A ladder of bounds on the lowest ¹Σg⁺, ³Σu⁺ and ¹Σu⁺ levels of two electrons on three charges 3/2 (line, R = 2 bohr)

Two electrons move in the continuum around fixed point charges: X(1), X(2) and X(3) lie on a line in that order, with spacing R, where R = 2. In atomic units Ĥ = h₁ + h₂ + 1/r₁₂, with h = −∇²/2 − (3/2)/r_X(1) − (3/2)/r_X(2) − (3/2)/r_X(3). Energies omit the Coulomb energy among the centres, 2·(9/4)/2 + (9/4)/4 = 2.8125. The point group is D∞h, of whose rotations about the z axis only multiples of 45° are used to sort the states. In each of the sectors ¹Σg⁺ (totally symmetric), ³Σu⁺ (transforming like z) and ¹Σu⁺, the levels are E₀ ≤ E₁ ≤ …, with each multiplet counted once. Enclose E₀.

Bounds are rounded outwards (lower ones and ρ down, upper ones up). Percentage gaps come from the printed numbers.

The simplest bound unites the centres. With the hydrogen-like g_A = −∇²/2 − 4.5/r_A, h = (1/3)g_X(1) + (1/3)g_X(2) + (1/3)g_X(3), so dropping the repulsion and filling each g's shells gives at least −20.25 for singlets (1s²) and −12.65625 for triplets (1s 2s). The states of h below −0.464 are counted by the eigenvalues above 1 of its Birman–Schwinger kernel. Expanding that in 1518 Sturmians, with a bound on the rest, shows that eigenvalue number 32 is at most 0.979, so there are only 31: 6×σg + 5×σu + 4×πu + 2×πg + 2×δg + δu + φu. Gaussian orbitals |i⟩ approximate those, and πg + πu + σg + σu more allow for correlation. Bounds on their residuals prove h ≥ Σ eᵢ|i⟩⟨i| − 0.464(1 − P), where P projects on all 37. These are the main ones used below, with their radius about the centre of charge, their mean inverse distance from each kind of centre (which shows where they sit) and their e:

orbital | √⟨r²⟩ | ⟨1/r_X(1)⟩ | ⟨1/r_X(2)⟩ | e
1σg | 1.31 | 0.59 | 1.34 | −2.6936
1σu | 2.10 | 0.91 | 0.55 | −2.2534
2σg | 2.10 | 0.86 | 0.84 | −1.9549
2σu | 3.5 | 0.42 | 0.44 | −0.9764
3σu | 3.4 | 0.45 | 0.38 | −0.8441

¹Σg⁺ has 7·8/2 (σg⊗σg) + 6·7/2 (σu⊗σu) + 5·6/2 (πu⊗πu) + 3·4/2 (πg⊗πg) + 2·3/2 (δg⊗δg) + 1·2/2 (δu⊗δu) + 1·2/2 (φu⊗φu) = 75 configurations. ³Σu⁺ has 7·6 (σg⊗σu) + 5·3 (πu⊗πg) + 2·1 (δg⊗δu) = 59 configurations. ¹Σu⁺ has 7·6 (σg⊗σu) + 5·3 (πu⊗πg) + 2·1 (δg⊗δu) = 59 configurations. Without repulsion a configuration has its bare energy, the sum of its e. A state with an electron outside P is only known to lie above −2.6936 − 0.464 = −3.1576, a ceiling on every bound from these orbitals. Bazley's projection restores part of the repulsion: by Cauchy–Schwarz, 1/r₁₂ is at least the operator that is (Q r₁₂ Q)⁻¹ on a set Q of configurations and 0 elsewhere, so that replacement lowers every level.

Alone in Q, a configuration is lifted by 1/⟨r₁₂⟩, which is less than its true ⟨1/r₁₂⟩, while the others stay at their bare energies. The lowest few are:

sector | configuration | bare | ⟨r₁₂⟩ | bare + 1/⟨r₁₂⟩ | ⟨1/r₁₂⟩
¹Σg⁺ | (1σg)² | −2.6936 − 2.6936 = −5.3872 | 1.652 | −4.78 | 0.833
¹Σg⁺ | 1σg 2σg | −2.6936 − 1.9549 = −4.6485 | 2.119 | −4.18 | 0.766
¹Σg⁺ | (1σu)² | −2.2534 − 2.2534 = −4.5068 | 2.585 | −4.12 | 0.639
¹Σg⁺ | (2σg)² | −1.9549 − 1.9549 = −3.9098 | 2.590 | −3.52 | 0.622
³Σu⁺ | 1σg 1σu | −2.6936 − 2.2534 = −4.9470 | 2.690 | −4.58 | 0.428
³Σu⁺ | 1σu 2σg | −2.2534 − 1.9549 = −4.2083 | 3.518 | −3.92 | 0.348
³Σu⁺ | 1σg 2σu | −2.6936 − 0.9764 = −3.6700 | 3.400 | −3.38 | 0.372
³Σu⁺ | 1σg 3σu | −2.6936 − 0.8441 = −3.5377 | 3.341 | −3.24 | 0.362
¹Σu⁺ | 1σg 1σu | −2.6936 − 2.2534 = −4.9470 | 1.860 | −4.41 | 0.696
¹Σu⁺ | 1σu 2σg | −2.2534 − 1.9549 = −4.2083 | 1.673 | −3.61 | 0.871
¹Σu⁺ | 1σg 2σu | −2.6936 − 0.9764 = −3.6700 | 3.343 | −3.37 | 0.449
¹Σu⁺ | 1σg 3σu | −2.6936 − 0.8441 = −3.5377 | 3.325 | −3.24 | 0.391

With Q made of all configurations of the lowest orbitals (30 s in all), each sector's first two levels are bounded as follows:

orbitals | size of Q in ¹Σg⁺ | E₀ ≥ | E₁ ≥ | size of Q in ³Σu⁺ | E₀ ≥ | E₁ ≥ | size of Q in ¹Σu⁺ | E₀ ≥ | E₁ ≥
1 | 1 | −4.7819 | −4.6485 | 0 | −4.9470 | −4.2083 | 0 | −4.9470 | −4.2083
2 | 2 | −4.7719 | −4.6485 | 1 | −4.5753 | −4.2083 | 1 | −4.4095 | −4.2083
3 | 4 | −4.7603 | −4.1750 | 2 | −4.5612 | −3.8918 | 2 | −4.4018 | −3.6700
5 | 5 | −4.7563 | −4.1739 | 2 | −4.5612 | −3.8918 | 2 | −4.4018 | −3.6700
8 | 9 | −4.7500 | −4.1712 | 4 | −4.5602 | −3.8916 | 4 | −4.3965 | −3.6700
12 | 15 | −4.7485 | −4.1639 | 10 | −4.5542 | −3.8753 | 10 | −4.3810 | −3.5344
18 | 29 | −4.7446 | −4.1576 | 18 | −4.5537 | −3.8736 | 18 | −4.3794 | −3.5248
31 | 54 | −4.7430 | −4.1537 | 40 | −4.5522 | −3.8701 | 40 | −4.3751 | −3.5189
35 | 62 | −4.7372 | −4.1497 | 47 | −4.5514 | −3.8697 | 47 | −4.3707 | −3.5173
37 | 75 | −4.7317 | −4.1390 | 59 | −4.5497 | −3.8649 | 59 | −4.3667 | −3.5052

For a normalized ψ of K symmetrized correlated Gaussians, λ = ⟨Ĥ⟩ is an upper bound and r = (Ĥ − λ)ψ is the residual. If λ < ρ ≤ E₁, then (Ĥ − E₀)(Ĥ − ρ) ≥ 0, which gives Temple's E₀ ≥ λ − ‖r‖²/(ρ − λ). Even with half its kinetic energy, h is certified to stay above −4.1. So with T the electrons' kinetic energy and any s > 0, Ĥ + c ≥ (T + s)/2 for c = 8.2 + s/2. Dividing the product by Ĥ + c discounts the residual's short wavelengths, and gives the weighted bound E₀ ≥ λ − μ(ρ + c)/(ρ − λ) for a certified μ ≥ 2⟨r|(T + s)⁻¹|r⟩. Both norms are rounded up far enough to cover the rounding of λ.

¹Σg⁺ has ρ = −4.139, s = 2 and c = 9.2:

K | λ | ‖r‖² | μ | Temple's bound | weighted bound | seconds
4 | −4.642 | 2.39 | 0.110 | −9.40 | −5.749 | 0.3
8 | −4.687 | 1.62 | 0.0433 | −7.65 | −5.087 | 0.6
16 | −4.7046 | 1.04 | 0.00959 | −6.55 | −4.7905 | 1.3
32 | −4.7082 | 0.462 | 0.00134 | −5.520 | −4.7202 | 2.5
64 | −4.70876 | 0.198 | 0.000153 | −5.057 | −4.71012 | 6.5
128 | −4.7088177 | 0.0714 | 9.93×10⁻⁶ | −4.835 | −4.7089059 | 20
256 | −4.7088206 | 0.0272 | 1.18×10⁻⁶ | −4.7566 | −4.7088311 | 75

In the last row ρ − λ = 0.5698206, so the weighted bound subtracts 1.18×10⁻⁶·5.061/0.5698206 ≤ 0.0000105.

³Σu⁺ has ρ = −3.865, s = 2 and c = 9.2:

K | λ | ‖r‖² | μ | Temple's bound | weighted bound | seconds
4 | −4.483 | 2.48 | 0.105 | −8.50 | −5.390 | 0.2
8 | −4.529 | 1.51 | 0.0298 | −6.81 | −4.769 | 0.5
16 | −4.5410 | 0.905 | 0.00521 | −5.88 | −4.5822 | 1.0
32 | −4.54301 | 0.388 | 0.000762 | −5.116 | −4.54901 | 2.2
64 | −4.543299 | 0.153 | 6.12×10⁻⁵ | −4.769 | −4.543781 | 6.6
128 | −4.5433218 | 0.0639 | 4.63×10⁻⁶ | −4.6376 | −4.5433583 | 21
256 | −4.54332333 | 0.0244 | 6.11×10⁻⁷ | −4.5793 | −4.54332814 | 81

In the last row ρ − λ = 0.67832333, so the weighted bound subtracts 6.11×10⁻⁷·5.335/0.67832333 ≤ 0.00000481.

¹Σu⁺ has ρ = −3.506, s = 2 and c = 9.2:

K | λ | ‖r‖² | μ | Temple's bound | weighted bound | seconds
4 | −4.285 | 2.91 | 0.111 | −8.03 | −5.097 | 0.2
8 | −4.326 | 1.78 | 0.0321 | −6.50 | −4.549 | 0.5
16 | −4.3378 | 0.943 | 0.00729 | −5.48 | −4.3878 | 1.1
32 | −4.34079 | 0.469 | 0.00115 | −4.903 | −4.34864 | 2.4
64 | −4.341217 | 0.216 | 0.000120 | −4.600 | −4.342036 | 6.9
128 | −4.3412611 | 0.0740 | 8.88×10⁻⁶ | −4.4299 | −4.3413217 | 22
256 | −4.34126405 | 0.0309 | 1.17×10⁻⁶ | −4.3783 | −4.34127203 | 78

In the last row ρ − λ = 0.83526405, so the weighted bound subtracts 1.17×10⁻⁶·5.694/0.83526405 ≤ 0.00000798.

Here are the lower bounds together. In brackets is each one's gap to the best upper bound, relative to the ionization energy (the ion's ground energy, from a separate trial function, less this level's upper bound: −2.693 + 4.708 = 2.015 for ¹Σg⁺, −2.693 + 4.543 = 1.850 for ³Σu⁺, −2.693 + 4.341 = 1.648 for ¹Σu⁺).

method | ¹Σg⁺ | ³Σu⁺ | ¹Σu⁺
united centres | −20.25 (771%) | −12.657 (439%) | −20.25 (965%)
bare | −5.3872 (34%) | −4.9470 (22%) | −4.9470 (37%)
Bazley, one configuration | −4.7819 (3.6%) | −4.5753 (1.7%) | −4.4095 (4.1%)
Bazley, 37 orbitals | −4.7317 (1.1%) | −4.5497 (0.34%) | −4.3667 (1.5%)
Temple | −4.7566 (2.4%) | −4.5793 (1.9%) | −4.3783 (2.2%)
weighted | −4.7088311 (0.00052%) | −4.54332814 (0.00026%) | −4.34127203 (0.00048%)
E₀ ∈ | [−4.7088311, −4.7088206] | [−4.54332814, −4.54332333] | [−4.34127203, −4.34126405]

³Σu⁺ − ¹Σg⁺ is in [0.16549246, 0.16550777], and the first row whose bound on ³Σu⁺ proves that order is "Bazley, one configuration". ¹Σu⁺ − ¹Σg⁺ is in [0.36754857, 0.36756705], and the first row whose bound on ¹Σu⁺ proves that order is "Bazley, one configuration". Adding 2.8125 for the centres puts ¹Σg⁺ above −1.897, at least 0.353 above separated centres with one 1s electron on a charge 3/2 and one 1s electron on another charge 3/2 (−9/8 − 9/8 = −2.25). Adding 2.8125 for the centres puts ³Σu⁺ above −1.731, at least 0.519 above separated centres with one 1s electron on a charge 3/2 and one 1s electron on another charge 3/2. The lowest triplet is ³Σu⁺, as the same methods give ³Σg⁺ ≥ −4.2036, ³Πu ≥ −3.6564, ³Πg ≥ −3.3976 and at least −3.2414 in every other sector. The last trial functions have these means, which are not bounds (Σ runs over the electrons, and equivalent centres are averaged):

state | kinetic energy | r₁₂ | 1/r₁₂ | Σ1/r_X(1) | Σ1/r_X(2)
¹Σg⁺ | 1.947 | 2.35 | 0.546 | 1.361 | 2.079
³Σu⁺ | 2.280 | 3.01 | 0.378 | 1.560 | 1.680
¹Σu⁺ | 2.410 | 2.23 | 0.537 | 1.423 | 2.013